A ladder of bounds on the lowest ¹A′, ³A′ and ³A″ levels of BeH₂⁴⁺ (isosceles triangle with apex angle 90°, R = 2 bohr)

Two electrons move in the continuum around fixed nuclei: Be and H(2) are each a distance R from H(1), at an angle of 90°, where R = 2. In atomic units Ĥ = h₁ + h₂ + 1/r₁₂, with h = −∇²/2 − 4/r_Be − 1/r_H(1) − 1/r_H(2). Energies omit the nuclear repulsion, 1/2 + 4/2 + 4/2.828 ≈ 3.914. The point group is Cs, with Be at (0.75, 0, 0), H(1) at (−1.04, −0.89, 0) and H(2) at (−1.94, 0.89, 0). In each of the sectors ¹A′ (totally symmetric), ³A′ and ³A″ (transforming like z), the levels are E₀ ≤ E₁ ≤ …, with each multiplet counted once. Enclose E₀.

Bounds are rounded outwards (lower ones and ρ down, upper ones up). Percentage gaps come from the printed numbers.

The simplest bound unites the centres. With the hydrogen-like g_A = −∇²/2 − 6/r_A, h = (2/3)g_Be + (1/6)g_H(1) + (1/6)g_H(2), so dropping the repulsion and filling each g's shells gives at least −36 for singlets (1s²) and −22.5 for triplets (1s 2s). The states of h below −0.85 are counted by the eigenvalues above 1 of its Birman–Schwinger kernel. Expanding that in 1950 Sturmians, with a bound on the rest, shows that eigenvalue number 30 is at most 0.99, so there are only 29: 19×a′ + 10×a″. Gaussian orbitals |i⟩ approximate those, and 11×a′ + 4×a″ more allow for correlation. Bounds on their residuals prove h ≥ Σ eᵢ|i⟩⟨i| − 0.85(1 − P), where P projects on all 44. These are the main ones used below, with their radius about the centre of charge, their mean inverse distance from each kind of centre (which shows where they sit) and their e:

orbital | √⟨r²⟩ | ⟨1/r_Be⟩ | ⟨1/r_H(1)⟩ | ⟨1/r_H(2)⟩ | e
1a′ | 0.856 | 4.02 | 0.50 | 0.35 | −8.888
2a′ | 1.28 | 0.86 | 0.97 | 0.52 | −3.283
3a′ | 1.47 | 0.98 | 0.51 | 0.41 | −2.853
1a″ | 1.46 | 1.01 | 0.49 | 0.35 | −2.816
4a′ | 1.9 | 1.04 | 0.37 | 0.29 | −2.653
5a′ | 2.0 | 0.63 | 0.68 | 0.92 | −2.283
2a″ | 2.2 | 0.52 | 0.55 | 0.45 | −1.780
3a″ | 2.4 | 0.49 | 0.42 | 0.35 | −1.587
4a″ | 3.1 | 0.49 | 0.32 | 0.26 | −1.435

¹A′ has 30·31/2 (a′⊗a′) + 14·15/2 (a″⊗a″) = 570 configurations. ³A′ has 30·29/2 (a′⊗a′) + 14·13/2 (a″⊗a″) = 526 configurations. ³A″ has 30·14 (a′⊗a″) = 420 configurations. Without repulsion a configuration has its bare energy, the sum of its e. A state with an electron outside P is only known to lie above −8.888 − 0.85 = −9.738, a ceiling on every bound from these orbitals. Bazley's projection restores part of the repulsion: by Cauchy–Schwarz, 1/r₁₂ is at least the operator that is (Q r₁₂ Q)⁻¹ on a set Q of configurations and 0 elsewhere, so that replacement lowers every level.

Alone in Q, a configuration is lifted by 1/⟨r₁₂⟩, which is less than its true ⟨1/r₁₂⟩, while the others stay at their bare energies. The lowest few are:

sector | configuration | bare | ⟨r₁₂⟩ | bare + 1/⟨r₁₂⟩ | ⟨1/r₁₂⟩
¹A′ | (1a′)² | −8.888 − 8.888 = −17.776 | 0.5450 | −15.94 | 2.51
¹A′ | 1a′ 2a′ | −8.888 − 3.283 = −12.171 | 1.567 | −11.53 | 0.858
¹A′ | 1a′ 3a′ | −8.888 − 2.853 = −11.741 | 1.312 | −10.98 | 1.02
¹A′ | 1a′ 4a′ | −8.888 − 2.653 = −11.541 | 1.383 | −10.82 | 1.01
³A′ | 1a′ 2a′ | −8.888 − 3.283 = −12.171 | 1.603 | −11.55 | 0.748
³A′ | 1a′ 3a′ | −8.888 − 2.853 = −11.741 | 1.377 | −11.01 | 0.888
³A′ | 1a′ 4a′ | −8.888 − 2.653 = −11.541 | 1.426 | −10.84 | 0.840
³A′ | 1a′ 5a′ | −8.888 − 2.283 = −11.171 | 2.367 | −10.75 | 0.557
³A″ | 1a′ 1a″ | −8.888 − 2.816 = −11.704 | 1.324 | −10.95 | 0.914
³A″ | 1a′ 2a″ | −8.888 − 1.780 = −10.668 | 2.403 | −10.25 | 0.505
³A″ | 1a′ 3a″ | −8.888 − 1.587 = −10.475 | 2.356 | −10.05 | 0.492
³A″ | 1a′ 4a″ | −8.888 − 1.435 = −10.323 | 2.707 | −9.95 | 0.467

With Q made of all configurations of the lowest orbitals (30 s in all), each sector's first two levels are bounded as follows:

orbitals | size of Q in ¹A′ | E₀ ≥ | E₁ ≥ | size of Q in ³A′ | E₀ ≥ | E₁ ≥ | size of Q in ³A″ | E₀ ≥ | E₁ ≥
1 | 1 | −15.942 | −12.171 | 0 | −12.171 | −11.741 | 0 | −11.704 | −10.668
2 | 3 | −15.925 | −11.741 | 1 | −11.741 | −11.548 | 0 | −11.704 | −10.668
3 | 6 | −15.923 | −11.541 | 3 | −11.548 | −11.541 | 0 | −11.704 | −10.668
4 | 7 | −15.921 | −11.541 | 3 | −11.548 | −11.541 | 3 | −10.948 | −10.668
6 | 16 | −15.881 | −11.498 | 10 | −11.528 | −11.013 | 5 | −10.944 | −10.668
9 | 31 | −15.876 | −11.491 | 22 | −11.521 | −11.010 | 14 | −10.936 | −10.475
13 | 55 | −15.874 | −11.488 | 42 | −11.520 | −10.996 | 36 | −10.921 | −10.231
29 | 245 | −15.859 | −11.481 | 216 | −11.514 | −10.990 | 190 | −10.913 | −10.217
36 | 391 | −15.807 | −11.468 | 355 | −11.504 | −10.976 | 275 | −10.895 | −10.206
44 | 570 | −15.582 | −11.446 | 526 | −11.493 | −10.959 | 420 | −10.872 | −10.197

For a normalized ψ of K symmetrized correlated Gaussians, λ = ⟨Ĥ⟩ is an upper bound and r = (Ĥ − λ)ψ is the residual. If λ < ρ ≤ E₁, then (Ĥ − E₀)(Ĥ − ρ) ≥ 0, which gives Temple's E₀ ≥ λ − ‖r‖²/(ρ − λ). Even with half its kinetic energy, h is certified to stay above −18.5. So with T the electrons' kinetic energy and any s > 0, Ĥ + c ≥ (T + s)/2 for c = 37 + s/2. Dividing the product by Ĥ + c discounts the residual's short wavelengths, and gives the weighted bound E₀ ≥ λ − μ(ρ + c)/(ρ − λ) for a certified μ ≥ 2⟨r|(T + s)⁻¹|r⟩. Both norms are rounded up far enough to cover the rounding of λ.

¹A′ has ρ = −11.446, s = 10 and c = 42:

K | λ | ‖r‖² | μ | Temple's bound | weighted bound | seconds
2 | −15.028 | 119 | 0.710 | −48.3 | −21.085 | 0.1
4 | −15.289 | 74.9 | 0.175 | −34.8 | −16.681 | 0.2
8 | −15.356 | 39.5 | 0.0232 | −25.5 | −15.538 | 0.4
16 | −15.3653 | 13.2 | 0.00193 | −18.74 | −15.3804 | 1.0
32 | −15.36608 | 4.41 | 0.000189 | −16.50 | −15.36756 | 2.0
64 | −15.3661547 | 1.78 | 1.04×10⁻⁵ | −15.821 | −15.3662358 | 5.4
128 | −15.3661584 | 1.20 | 1.36×10⁻⁶ | −15.673 | −15.3661690 | 15

In the last row ρ − λ = 3.9201584, so the weighted bound subtracts 1.36×10⁻⁶·30.554/3.9201584 ≤ 0.0000106.

³A′ has ρ = −10.959, s = 10 and c = 42:

K | λ | ‖r‖² | μ | Temple's bound | weighted bound | seconds
4 | −11.347 | 35.7 | 0.0740 | −103.4 | −17.268 | 0.2
8 | −11.407 | 24.9 | 0.0483 | −67.0 | −14.754 | 0.4
16 | −11.437 | 27.3 | 0.0278 | −68.6 | −13.243 | 0.9
32 | −11.449 | 12.2 | 0.00448 | −36.4 | −11.733 | 1.9
64 | −11.4522 | 4.69 | 0.000536 | −20.97 | −11.4860 | 5.1
128 | −11.45248 | 1.73 | 6.27×10⁻⁵ | −14.96 | −11.45643 | 14
256 | −11.452509 | 1.10 | 1.02×10⁻⁵ | −13.69 | −11.453151 | 45

In the last row ρ − λ = 0.493509, so the weighted bound subtracts 1.02×10⁻⁵·31.041/0.493509 ≤ 0.000642.

³A″ has ρ = −10.197, s = 10 and c = 42:

K | λ | ‖r‖² | μ | Temple's bound | weighted bound | seconds
4 | −10.739 | 52.0 | 0.153 | −106.7 | −19.717 | 0.3
8 | −10.812 | 29.3 | 0.0278 | −58.5 | −12.250 | 0.6
16 | −10.826 | 12.9 | 0.00535 | −31.4 | −11.097 | 1.4
32 | −10.8291 | 4.49 | 0.000877 | −17.94 | −10.8733 | 3.1
64 | −10.82947 | 2.63 | 0.000182 | −14.99 | −10.83863 | 7.1
128 | −10.82954 | 1.30 | 4.67×10⁻⁵ | −12.89 | −10.83189 | 20
256 | −10.829555 | 1.16 | 1.22×10⁻⁵ | −12.67 | −10.830169 | 73

In the last row ρ − λ = 0.632555, so the weighted bound subtracts 1.22×10⁻⁵·31.803/0.632555 ≤ 0.000614.

Here are the lower bounds together. In brackets is each one's gap to the best upper bound, relative to the ionization energy (the ion's ground energy, from a separate trial function, less this level's upper bound: −8.854 + 15.366 = 6.512 for ¹A′, −8.854 + 11.452 = 2.598 for ³A′, −8.854 + 10.829 = 1.975 for ³A″).

method | ¹A′ | ³A′ | ³A″
united centres | −36 (317%) | −22.5 (425%) | −22.5 (591%)
bare | −17.776 (37%) | −12.171 (28%) | −11.704 (44%)
Bazley, one configuration | −15.942 (8.8%) | −11.741 (11%) | −10.949 (6.0%)
Bazley, 44 orbitals | −15.582 (3.3%) | −11.493 (1.6%) | −10.872 (2.1%)
Temple | −15.673 (4.7%) | −13.69 (86%) | −12.67 (93%)
weighted | −15.3661690 (0.00016%) | −11.453151 (0.025%) | −10.830169 (0.031%)
E₀ ∈ | [−15.3661690, −15.3661584] | [−11.453151, −11.452509] | [−10.830169, −10.829555]

³A′ − ¹A′ is in [3.9130074, 3.9136600], and the first row whose bound on ³A′ proves that order is "bare". ³A″ − ¹A′ is in [4.5359894, 4.5366140], and the first row whose bound on ³A″ proves that order is "bare". Adding at least 3.914 for the centres puts ¹A′ above −11.453, at least 2.144 above separated ground-state Be²⁺ + H⁺ + H⁺ (at most −(4 − 5/16)² ≤ −13.597, by a screened 1s² trial function). Adding at least 3.914 for the centres puts ³A′ above −7.540, at least 0.960 above separated ground-state Be³⁺ + H + H⁺ (−8 − 1/2 = −8.5). The lowest triplet is ³A′, as the same methods give ³A″ ≥ −10.830169. The last trial functions have these means, which are not bounds (Σ runs over the electrons, and equivalent centres are averaged):

state | kinetic energy | r₁₂ | 1/r₁₂ | Σ1/r_Be | Σ1/r_H(1) | Σ1/r_H(2)
¹A′ | 13.644 | 0.619 | 2.189 | 7.371 | 1.005 | 0.709
³A′ | 9.141 | 1.88 | 0.622 | 4.682 | 1.545 | 0.944
³A″ | 9.287 | 1.60 | 0.761 | 4.793 | 0.988 | 0.716